Three quarks of masses 3/2, 3/2 and 8 with a Coulomb strength of 1/4

In the 3D continuum (ħ = 1), with no exchange symmetry imposed, H = p₁²/3 + p₂²/3 + p₃²/16 + Σ (rᵢⱼ − 1/(4rᵢⱼ)). Bound the lowest energy E at zero total momentum.

Final and intermediate bounds are rounded outwards (lower ones down, upper ones up), with their coefficients rounded in the safe direction. Gaps come from the printed numbers.

1. Sharing the kinetic energy. Each of these momenta is conjugate to its pair's separation, and is squared using p₁ + p₂ + p₃ = 0:
k₁₂ = p₁/2 − p₂/2, k₁₂² = p₁²/2 + p₂²/2 − p₃²/4
k₁₃ = 2p₁/3 − p₃/3, k₁₃² = 2p₁²/3 − 2p₂²/9 + p₃²/3
k₂₃ = 2p₂/3 − p₃/3, k₂₃² = −2p₁²/9 + 2p₂²/3 + p₃²/3
The kinetic energy is at least 7k₁₂²/16 + 33k₁₃²/128 + 33k₂₃²/128, term by term:
p₁²: (1/2)(7/16) + (2/3)(33/128) − (2/9)(33/128) = 1/3
p₂²: (1/2)(7/16) − (2/9)(33/128) + (2/3)(33/128) = 1/3
p₃²: −(1/4)(7/16) + (1/3)(33/128) + (1/3)(33/128) = 1/16

2. The pairs. H is at least the sum of three pair Hamiltonians, each its ak² plus its potential. If φu > 0 and Q = r(h − ε)(φu)/φ ≥ 0, then h ≥ ε, by Barta's inequality. The polynomial u is the series solution of Q = 0, cut off and rounded down.
As 7/16 ≥ 1/2.29, pair 12 is at least h/2.29, with h = −∇² − 0.5725/r + 2.29r.
ε = 3.31, φ = exp(−2.7r): Q = −ru″ − (2 − 5.4r)u′ + (4.8275 − 10.6r + 2.29r²)u.
Then u = 1 + 2.413r + 2.346r² + 1.114r³ gives Q ≥ 0.0015 + 0.0029575r + 0.006315r² + 4.0828r³ − 6.4361r⁴ + 2.5510r⁵ ≥ 0, as 6.4361² ≤ 4·4.0828·2.5510.
As 33/128 ≥ 1/3.88, pairs 13 and 23 are each at least h/3.88, with h = −∇² − 0.97/r + 3.88r.
ε = 4.28, φ = exp(−3.2r): Q = −ru″ − (2 − 6.4r)u′ + (5.43 − 14.52r + 3.88r²)u.
Then u = 1 + 2.71r + 2.92r² + 1.48r³ gives Q ≥ 0.01 + 0.0193r + 0.0024r² + 4.568r³ − 10.16r⁴ + 5.742r⁵ ≥ 0, as 10.16² ≤ 4·4.568·5.742.
So E ≥ 3.31/2.29 + 4.28/3.88 + 4.28/3.88 ≥ 3.651.

3. A Gaussian. Take ψ = exp(−(r₁₂² + 2r₁₃² + 2r₂₃²)/2), and read its coefficients as conductances, with Laplacian
L = [3, −1, −2; −1, 3, −2; −2, −2, 4].
With node 3 grounded, its inverse is [3, 1; 1, 3]/8.
The resistances Rᵢⱼ are 4 (12), 3 (13) and 3 (23), over 8. Each component of rᵢⱼ has the variance Rᵢⱼ/2, so ⟨r⟩ = 2√(R/π) and ⟨1/r⟩ = 2/√(πR), while ⟨pᵢ²⟩ = 3Lᵢᵢ/2. The kinetic energy is (3/4)(3/(3/2) + 3/(3/2) + 4/8) = 27/8, Σ⟨1/r⟩ = 2√(8/π)·(1/√4 + 1/√3 + 1/√3) ≥ 5.2810, and Σ⟨r⟩ = 2(√4 + √3 + √3)/√(8π) ≤ 2.1799.

4. The upper bound. Stretching that state by t gives ⟨H⟩ ≤ 27/(8t²) + 2.1799t − 1.3202/t. At t = 1.32, E ≤ 3.815.

Result: 3.651 ≤ E ≤ 3.815. The gap is 8.5% of the trial state's kinetic energy, (27/8)/1.32² ≈ 1.94. Exact pair levels, which guided each ε, would give 3.756, and a basis of Gaussians gives 3.776 (both uncertified).

Second case. With no exchange symmetry imposed, H = p₁²/3 + p₂²/3 + p₃²/16 + Σ (rᵢⱼ − 1/rᵢⱼ).

1. Sharing the kinetic energy.
k₁₂ = p₁/2 − p₂/2, k₁₂² = p₁²/2 + p₂²/2 − p₃²/4
k₁₃ = 0.72p₁ − 0.28p₃, k₁₃² = 0.72p₁² − 0.2016p₂² + 0.28p₃²
k₂₃ = 0.72p₂ − 0.28p₃, k₂₃² = −0.2016p₁² + 0.72p₂² + 0.28p₃²
The kinetic energy is at least 0.377k₁₂² + 0.279k₁₃² + 0.279k₂₃², term by term:
p₁²: (1/2)·0.377 + 0.72·0.279 − 0.2016·0.279 ≤ 1/3
p₂²: (1/2)·0.377 − 0.2016·0.279 + 0.72·0.279 ≤ 1/3
p₃²: −(1/4)·0.377 + 0.28·0.279 + 0.28·0.279 ≤ 1/16

2. The pairs.
As 0.377 ≥ 1/2.66, pair 12 is at least h/2.66, with h = −∇² − 2.66/r + 2.66r.
ε = 0.49, φ = exp(−2.9r): Q = −ru″ − (2 − 5.8r)u′ + (3.14 − 8.9r + 2.66r²)u.
Then u = 1 + 1.57r + 0.8559r² gives Q ≥ 0.0004r + 1.3029r² − 3.4414r³ + 2.2766r⁴ ≥ 0, as 3.4414² ≤ 4·1.3029·2.2766.
As 0.279 ≥ 1/3.59, pairs 13 and 23 are each at least h/3.59, with h = −∇² − 3.59/r + 3.59r.
ε = −0.81, φ = exp(−3.4r): Q = −ru″ − (2 − 6.8r)u′ + (3.21 − 10.75r + 3.59r²)u.
Then u = 1 + 1.60r + 0.877r² gives Q ≥ 0.01 + 0.004r + 1.132r² − 3.684r³ + 3.148r⁴ ≥ 0, as 3.684² ≤ 4·1.132·3.148.
So E ≥ 0.49/2.66 − 0.81/3.59 − 0.81/3.59 ≥ −0.268.

3. A Gaussian. Take ψ = exp(−(r₁₂² + 3r₁₃² + 3r₂₃²)/2), and read its coefficients as conductances, with Laplacian
L = [4, −1, −3; −1, 4, −3; −3, −3, 6].
With node 3 grounded, its inverse is [4, 1; 1, 4]/15.
The resistances Rᵢⱼ are 6 (12), 4 (13) and 4 (23), over 15. The kinetic energy is (3/4)(4/(3/2) + 4/(3/2) + 6/8) = 73/16, Σ⟨1/r⟩ = 2√(15/π)·(1/√6 + 1/√4 + 1/√4) ≥ 6.1543, and Σ⟨r⟩ = 2(√6 + √4 + √4)/√(15π) ≤ 1.8791.

4. The upper bound. Stretching that state by t gives ⟨H⟩ ≤ 73/(16t²) + 1.8791t − 6.1543/t. At t = 1.1, E ≤ 0.243.

Result: −0.268 ≤ E ≤ 0.243. The gap is 13.6% of the trial state's kinetic energy, (73/16)/1.1² ≈ 3.77. Exact pair levels would give −0.166, and a basis of Gaussians gives −0.035 (both uncertified).